Relaxation rate of a birth–death process with division

A count n = 0, 1, 2, … rises by one at rate b(n) = 0.5 + n (inflow + division) and falls by one at rate d(n) = 2n + 12n/(n + 3) (decay + Michaelis–Menten removal). Bound the generator's gap Δ, with no cut-off on n.

Bounds are rounded outwards (lower ones down, upper ones up), and the constant B in Hardy's inequality is rounded up. Percentages come from the printed bounds.

For any observable f, the differences f(n+1) − f(n) decay under a tridiagonal matrix whose row n is −d(n), a(n) = b(n) + d(n+1), −b(n+1). Constants drop out, so its lowest level is Δ. A positive trial vector with successive ratios v(n) gives Chen's Barta-type bound Δ ≥ inf κ(n), κ = a(n) − d(n)/v(n−1) − b(n+1)v(n).
With v = 1, κ = (n² + 7n + 48)/[(n + 3)(n + 4)], and runs 4, 2.8, 2.2, 13/7, 23/14, 1.5, …. Its infimum is the limit n → ∞, so Δ ≥ 1.
With v = 3/2, κ = (2n³ + 65n² + 237n + 468)/[12(n + 3)(n + 4)], and runs 3.25, 193/60, 203/60, 101/28, 323/84, 49/12, …. Its least value is at n = 1, so Δ ≥ 193/60.

From π(n+1)/π(n) = b(n)/d(n+1), the equilibrium π runs 0.891, 0.089, 0.015, 0.0032, …, with median 0. Hardy's inequality gives Δ ≥ 1/(4B), where B is the largest product of a tail's probability and the resistance Σ1/(πb) between it and the median. From the unrounded π, the largest is 0.1085 × 2.243 for n ≥ 1. So Δ ≥ 1/(4 × 0.244) ≥ 1.02.

To force κ ≥ x, take p(n) = b(n+1)v(n) from the pivots p(n) = a(n) − x − b(n)d(n)/p(n−1):
n | b | d | a | p at x = 3.39, rounded down | at 3.4, up
0 | 0.5 | 0 | 5.5 | 2.11 | 2.1
1 | 1.5 | 5 | 10.3 | 3.35 | 3.33
2 | 2.5 | 8.8 | 14.5 | 4.54 | 4.5
3 | 3.5 | 12 | 257/14 | 5.71 | 5.63
4 | 4.5 | 104/7 | 22 | 6.9 | 6.73
5 | 5.5 | 17.5 | 25.5 | 8.16 | 7.8
6 | 6.5 | 20 | 28.9 | – | 8.84
7 | 7.5 | 22.4 | 709/22 | – | 9.83
8 | 8.5 | 272/11 | 35.5 | – | 10.8
9 | 9.5 | 27 | 1007/26 | – | 11.6
10 | 10.5 | 380/13 | 587/14 | – | 12.1
11 | 11.5 | 220/7 | 45.1 | – | 11.9
12 | 12.5 | 33.6 | 48.25 | – | 9.56
13 | 13.5 | 35.75 | 1747/34 | – | −2.5
As p(5) ≥ (5/4)b(6), continue with v = 5/4. Then κ(6 + j) − 3.39 ≥ (30j³ + 677j² + 3293j + 2430)/[200(j + 9)(j + 10)] ≥ 0, so Δ ≥ 3.39. The pivot −2.5 shows that a finite block has a level at or below 3.4, so Δ ≤ 3.4.

The same two tests, with x optimized:
pivots kept | tail v | Δ ≥ | Δ ≤ | width over the best upper bound | seconds
3 | 4/3 | 3.357 | 3.81 | 13% | 0.06
5 | 9/7 | 3.386 | 3.51 | 3.6% | 0.06
8 | 6/5 | 3.39677 | 3.414 | 0.51% | 0.06
10 | 7/6 | 3.39741 | 3.4019 | 0.13% | 0.06
13 | 8/7 | 3.39753 | 3.39815 | 0.018% | 0.06
15 | 9/8 | 3.39754 | 3.39771 | 0.0050% | 0.06
18 | 10/9 | 3.39754 | 3.39758 | 0.0012% | 0.06

So 3.39754 ≤ Δ ≤ 3.39758, a width of 0.0012% of the upper bound. Hardy reaches 30% of that bound, and v = 3/2 reaches 95%. The test function n has ⟨b⟩/Var n ≈ 0.6335/0.1805, about 1.03 times that bound (uncertified).